A Delsarte–Yudin test of the axes through the 3-element subsets of 6 objects as a ground state of exp(−4r²) on ℝP⁴

N = 10 undirected axes in ℝ⁵ act as classical particles. Two at an angle θ have the distance r = sin θ. The energy E sums exp(−4r²) over all 45 pairs, and E₀ is its minimum. The candidate is the axes through the vectors in ℝ⁶ with 3 entries 3 and 3 entries −3, normalized, in the hyperplane of zero sum.

Bounds are rounded outwards (lower ones down, upper ones up).

Each has squared length 54. Moving j of the positive entries, in C(3, j) C(3, j) ways, lowers the dot product by 36j, so the inner product of the unit vectors is 1 − (2/3)j. Opposite points share an axis, so the counts at ± each inner product are added and halved.

With t = cos²θ, a pair has f(t) = exp(4t − 4). The zonal polynomials of ℝP⁴ are P₁ = (5t − 1)/4, P₂ = (21t² − 14t + 1)/8, P₃ = (429t³ − 495t² + 135t − 5)/64, … Decimals are calculated from unrounded values, and then rounded.
t | partners n | f | P₁ | P₂ | P₃
1/9 | 9 | 0.0285655 | −1/9 | −1/27 | 17/243
So E/N = ½ Σ n f = 0.1285448. The candidate's structure factors S_k = 1 + Σ n P_k are S₁ = 0, S₂ = 2/3, S₃ = 44/27, so it's a 1-design. Any configuration's S_k are sums of squares, and for h = Σ c_k P_k,
2E/N = 10c₀ − h(1) + Σ n (f − h) + Σ_(k≥1) c_k S_k.
A bound needs h ≤ f and c₁, c₂, … ≥ 0.

Equality needs h to touch f at the candidate's value of t, tangentially. That takes degree 1, which the design's strength covers. At t = 1/9, f = 0.0285655 and f′ = 0.114262, so the tangent is h = 0.03872212 + 0.0914096 P₁. The slack f − h = (t − 1/9)² f⁽²⁾(ξ)/2 is nonnegative, like every derivative of f.

Hence E₀/N ≥ (10c₀ − h(1))/2 ≈ (10 × 0.03872212 − 0.1301317)/2. Both slack sums vanish exactly on the candidate, so it is a ground state, and 0.128544 ≤ E₀/N ≤ 0.128545. Newton's products have no negative coefficient on P₁, P₂, …, so the proof works for every f with nonnegative derivatives: the candidate is universally optimal in Cohn and Kumar's sense.